Cutting heptacene into fragments: lower bounds in the Hubbard model

The molecule is C₃₀H₁₈, with the SMILES c1ccc2cc3cc4cc5cc6cc7ccccc7cc6cc5cc4cc3cc2c1. Its 30 carbons, numbered in that order, have one π orbital each, and the 36 bonds are 1–2–…–30, 1–30, 4–29, 6–27, 8–25, 10–23, 12–21 and 14–19. The Hamiltonian is H = −t Σ hᵢⱼ + U Σ nᵢ↑nᵢ↓, where hᵢⱼ = Σσ (c†ᵢσ cⱼσ + h.c.) hops along a bond. Here t = 1 and U = 4, so energies are in units of t.

We bound E₀, the lowest energy of this finite lattice model with 30 π electrons, using interacting pieces of at most six atoms.

Bounds are rounded outwards (lower ones down, upper ones up), unless marked “about”. Gaps and percentages come from the printed numbers.

From above, the best determinant found, which breaks spin symmetry with |n↑ − n↓| up to 0.78, gives −16.529 and a matrix-product state of bond dimension 300 gives E₀ ≤ −19.798, with a hopping energy of −33.8. For a lower bound, put xᵢ = nᵢ − 1 and qᵢ = xᵢ²/2. Since Σxᵢ = 0, the on-site terms equal 4Σqᵢ. If H is cut into pieces, E₀ is at least the sum of their lowest eigenvalues, each taken over all electron numbers N and spins S (Anderson's bound).

Start with the connected triples. Each term is shared equally among those of the 54 pieces that contain it. Like pieces share a row.

piece | how many | N, S | energy ≥
−(1/2)(h₁₂ + h₂₃) + (4/3)(q₁ + q₂) + q₃ | 4 | 3, 1/2 | −0.8247
−(1/2)h₁,₃₀ − (1/3)h₂₉,₃₀ + (4/3)q₁ + (4/7)q₂₉ + q₃₀ | 4 | 3, 1/2 | −0.7195
−(1/3)(h₃₄ + h₄₅) + q₃ + (4/7)q₄ + 0.8q₅ | 4 | 3, 1/2 | −0.5757
−(1/3)h₃₄ − (1/4)h₄,₂₉ + q₃ + (4/7)(q₄ + q₂₉) | 4 | 3, 1/2 | −0.4961
−(1/3)(h₄₅ + h₅₆) + (4/7)(q₄ + q₆) + 0.8q₅ | 10 | 3, 1/2 | −0.6051
−(1/3)h₄₅ − 0.25h₄,₂₉ + (4/7)(q₄ + q₂₉) + 0.8q₅ | 20 | 3, 1/2 | −0.5187
−(1/3)(h₅₆ + h₆₇) + 0.8(q₅ + q₇) + (4/7)q₆ | 8 | 3, 1/2 | −0.5947

So E₀ ≥ −4×0.8247 − 4×0.7195 − 4×0.5757 − 4×0.4961 − 10×0.6051 − 20×0.5187 − 8×0.5947 = −31.6466. The pieces' ground states disagree: ⟨h₃₄⟩ is 0.99 in {2, 3, 4} but 1.40 in {3, 4, 29} (the symmetry-averaged trial state has 0.85), and ⟨q₆⟩ is 0.077 in {6, 26, 27} but 0.167 in {5, 6, 7} (the trial state has 0.133). Moving a little of a term to the piece where it contributes the higher energy raises the sum.

The next table tunes the shares, then adds a free-electron piece that spans the whole graph (its minimum is −Σ|one-electron levels|), and then lets overlapping pieces trade terms Sᵢ·Sⱼ, xᵢxⱼ and longer hops that cancel in the sum.

pieces | how many | atoms in each | equal | tuned | free piece | trades | gap/hopping energy | seconds
bonds | 36 | 2 | −48.07 | −48.01 | −35.59 | −35.59 | 47% | 1.8
stars (an atom and its neighbours) | 30 | 3–4 | −28.42 | −24.38 | −24.38 | −24.17 | 13% | 2.3
connected triples | 54 | 3 | −31.65 | −28.91 | −28.21 | −28.19 | 25% | 3.7
hexagons | 7 | 6 | −25.55 | −25.53 | −25.45 | −25.31 | 16% | 7.3
connected sets of four | 90 | 4 | −31.00 | −24.08 | −24.08 | −23.10 | 9.8% | 24
bonds with all their neighbours | 36 | 4–6 | −27.52 | −23.11 | −23.11 | −22.12 | 6.9% | 43

For the bonds with all their neighbours, the three steps remove 57%, 0% and 13% of the equal shares' gap. The stars end above the hexagons, although the latter have up to six atoms. Without the free piece, the tuned bonds do worse than simply dropping U, which gives about −41.77.

Here is a whole certificate on the bonds with all their neighbours, with the shares from the column “tuned” rounded. 14 pieces are left with no terms. Copies are images under the symmetries of H. A piece's slack is its mean in the symmetry-averaged trial state less its bound.

piece | copies | N, S | energy ≥ | slack
−h₁₂ − 0.6(h₁,₃₀ + h₂₃) + 3.7(q₁ + q₂) + 0.5(q₃ + q₃₀) | 2 | 4, 0 | −1.561 | 0.168
−0.4h₁,₃₀ − 0.5h₄,₂₉ − 0.8h₂₈,₂₉ − h₂₉,₃₀ + 0.3q₁ − 0.1q₄ + q₂₈ + 4.1q₂₉ + 3.5q₃₀ | 4 | 4, 0 or 6, 0 | −1.723 | 0.240
−0.2h₄₅ − 0.8h₅₆ − 0.6h₆₇ − 0.4h₆,₂₇ + 2.8q₅ + 3.1q₆ + 0.7q₇ | 4 | 5, 1/2 | −1.251 | 0.195
−0.2(h₅₆ + h₆₇) − 0.1(h₆,₂₇ + h₇₈) + 0.2q₅ + 0.9q₆ + 0.8q₇ | 4 | 5, 1/2 | −0.405 | 0.077
−0.2h₆₇ − 0.6h₇₈ − 0.5h₈₉ − 0.3h₈,₂₅ + 2.1q₇ + 2.4q₈ + 0.5q₉ | 4 | 5, 1/2 | −1.043 | 0.164
−0.3h₇₈ − 0.4h₈₉ − 0.2h₈,₂₅ − 0.1h₉,₁₀ + 0.4q₇ + 1.6q₈ + 1.5q₉ | 4 | 5, 1/2 | −0.605 | 0.099

So E₀ ≥ −2×1.561 − 4×1.723 − 4×1.251 − 4×0.405 − 4×1.043 − 4×0.605 = −23.230. The slacks of all copies add up to 3.436, which is this certificate's gap up to rounding, and 28% of that lies in the piece on {1, 4, 28, 29, 30} and its images. The best entry in the table of all the cuts gives −22.12 ≤ E₀ ≤ −19.798.